Deep tunnelling of CF₃ in 1,1-dichloro-1,2,2,2-tetrafluoroethane

The CF₃ group of 1,1-dichloro-1,2,2,2-tetrafluoroethane (SMILES FC(F)(F)C(F)(Cl)Cl) turns about its C–C bond. In cm⁻¹, on 2π-periodic functions,

H = −0.267 d²/dφ² + V, V = 2415(1 − cos 3φ)/2 + 34(1 − cos 6φ)/2.

V was fitted to MP2/def2-TZVP energies along a relaxed scan, and F = 0.267 comes from the reduced moment of inertia; the rounded numbers define H.

The ground state, of energy E₀, has period 2π/3. The lowest level whose state gains a phase exp(2πi/3) over that angle lies higher by δ. Bound δ without subtracting two energies. All claims are about this model, not about experiment.

Bounds on E₀, δ and the integrals M and R are rounded outwards (lower ones down, upper ones up), but the tabulated q± and ψ± to the nearest. Ratios, percentages and bounds on δ come from the printed numbers.

Put θ = 3φ, let ψ be the ground state, and write M = ∫ψ² dθ and R = ∫ψ⁻² dθ over one period. Write the other state as fψ, with f(θ + 2π) = exp(2πi/3)f(θ). Then δ = min 2.403∫ψ²|f′|²/∫ψ²|f|². Over any period f changes by √3|f|, so by Cauchy–Schwarz 3|f|² ≤ R∫ψ²|f′|², and δ ≥ 7.209/(MR). Since 4·34 < 2415, V rises all the way from θ = 0 to π, and ψ falls. Now try f = 1 + (exp(2πi/3) − 1)t, with t(θ) = R⁻¹∫₀^θ ψ⁻². It has |f|² = 1 − 3t(1 − t), and ψ²t ≤ θ/R up to π, so ∫ψ²|f|² ≥ M − 3π²/R and δ ≤ 7.209/(MR − 3π²).

A rough E₀ is enough. With c = cos θ, exp(16.16c) has local energy 613.9671 − 1168.668c + 593.5329c² ≥ 38.68, which is Barta's lower bound. The state cos^64(θ/2) has ⟨c⟩ = 64/65 and energy 2.403·64²/508 + 2415/130 + 34·129/(65·66) ≈ 19.375 + 18.577 + 1.022. So 38.68 ≤ E₀ ≤ 38.98.

Start at the barrier top with ψ = 1, ψ′ = 0, and follow ψ″ = qψ, q = (V − E₀)/2.403, into the well. By Sturm's comparison a larger q makes ψ larger. On 6 steps of 30°, use q₊ = (max V − 38.68)/2.403 or q₋ = (min V − 38.98)/2.403, with values of ψ± at each step's end:

θ | V | q₋ | q₊ | ψ₋ | ψ₊
180° to 150° | 2415.0 to 2261.7 | 925.0 | 988.9 | 4120000 | 7080000
150° to 120° | 2261.7 to 1836.8 | 748.1 | 925.1 | 7.22×10¹² | 5.94×10¹³
120° to 90° | 1836.8 to 1241.5 | 500.4 | 748.3 | 9.80×10¹⁷ | 1.04×10²⁰
90° to 60° | 1241.5 to 629.3 | 245.6 | 500.5 | 4.36×10²¹ | 1.42×10²⁵
60° to 30° | 629.3 to 170.3 | 54.64 | 245.8 | 3.26×10²³ | 6.31×10²⁸
30° to 0° | 170.3 to 0.0 | −16.22 | 54.76 | held | 4.74×10³⁰

The first entries are cosh(30.41π/6) and cosh(31.45π/6). ψ₋ is held constant from the step on which it would turn down, since the true ψ keeps rising. Integrating exactly, M ≤ 2∫ψ₊² ≤ 3.03×10⁶⁰ and R ≤ 2∫ψ₋⁻² ≤ 0.0658, which already proves δ ≥ 3.61×10⁻⁵⁹ cm⁻¹. The table refines the steps, and its starred rows use 38.9724 ≤ E₀ ≤ 38.9728, from 31 plane waves and a Schur complement.

steps | M | R | δ | upper/lower | time
6 | [1.25×10⁴⁷, 3.03×10⁶⁰] | [0.0635, 0.0658] | [3.61×10⁻⁵⁹, 9.09×10⁻⁴⁶] | 2.5×10¹³ | 2 ms
20 | [1.88×10⁵², 1.90×10⁵⁶] | [0.06359, 0.06380] | [5.94×10⁻⁵⁵, 6.04×10⁻⁵¹] | 10000 | 2 ms
100 | [7.95×10⁵³, 5.10×10⁵⁴] | [0.063601, 0.063616] | [2.22×10⁻⁵³, 1.43×10⁻⁵²] | 6.4 | 8 ms
500 | [1.65×10⁵⁴, 2.46×10⁵⁴] | [0.0636027, 0.0636084] | [4.60×10⁻⁵³, 6.87×10⁻⁵³] | 1.49 | 40 ms
2500 | [1.92×10⁵⁴, 2.12×10⁵⁴] | [0.0636033, 0.0636077] | [5.34×10⁻⁵³, 5.91×10⁻⁵³] | 1.11 | 200 ms
2500* | [1.92×10⁵⁴, 2.07×10⁵⁴] | [0.06360722, 0.06360754] | [5.47×10⁻⁵³, 5.91×10⁻⁵³] | 1.080 | 200 ms
20000* | [1.984×10⁵⁴, 2.004×10⁵⁴] | [0.063607357, 0.063607401] | [5.655×10⁻⁵³, 5.713×10⁻⁵³] | 1.010 | 1.6 s

At 2500 steps the rough E₀ accounts for 26% of ln(upper/lower). In the end E₀ is known to 0.0004 cm⁻¹ and δ to 5.8×10⁻⁵⁵, or 1.0% of itself; subtraction would need both levels to 57 digits (uncertified, it gives 5.6838×10⁻⁵³). Half a tunnelling period of the CF₃ group in 1,1-dichloro-1,2,2,2-tetrafluoroethane is about 2.9×10⁴¹ s. Mathieu's deep-well formula 14.418·√(2/π)·s^(3/4)·exp(−4√s), with s = 2415/2.403 ≈ 1004.99 and the term 34(1 − cos 6φ)/2 ignored, gives 1.74×10⁻⁵², or 3.08 times the lower bound.

Gaps and ratios use the printed bounds unless stated. Intermediate decimals and uncertified values are each rounded from full precision. The final bounds are the row with 20000 steps, and the worked staircase is the first row.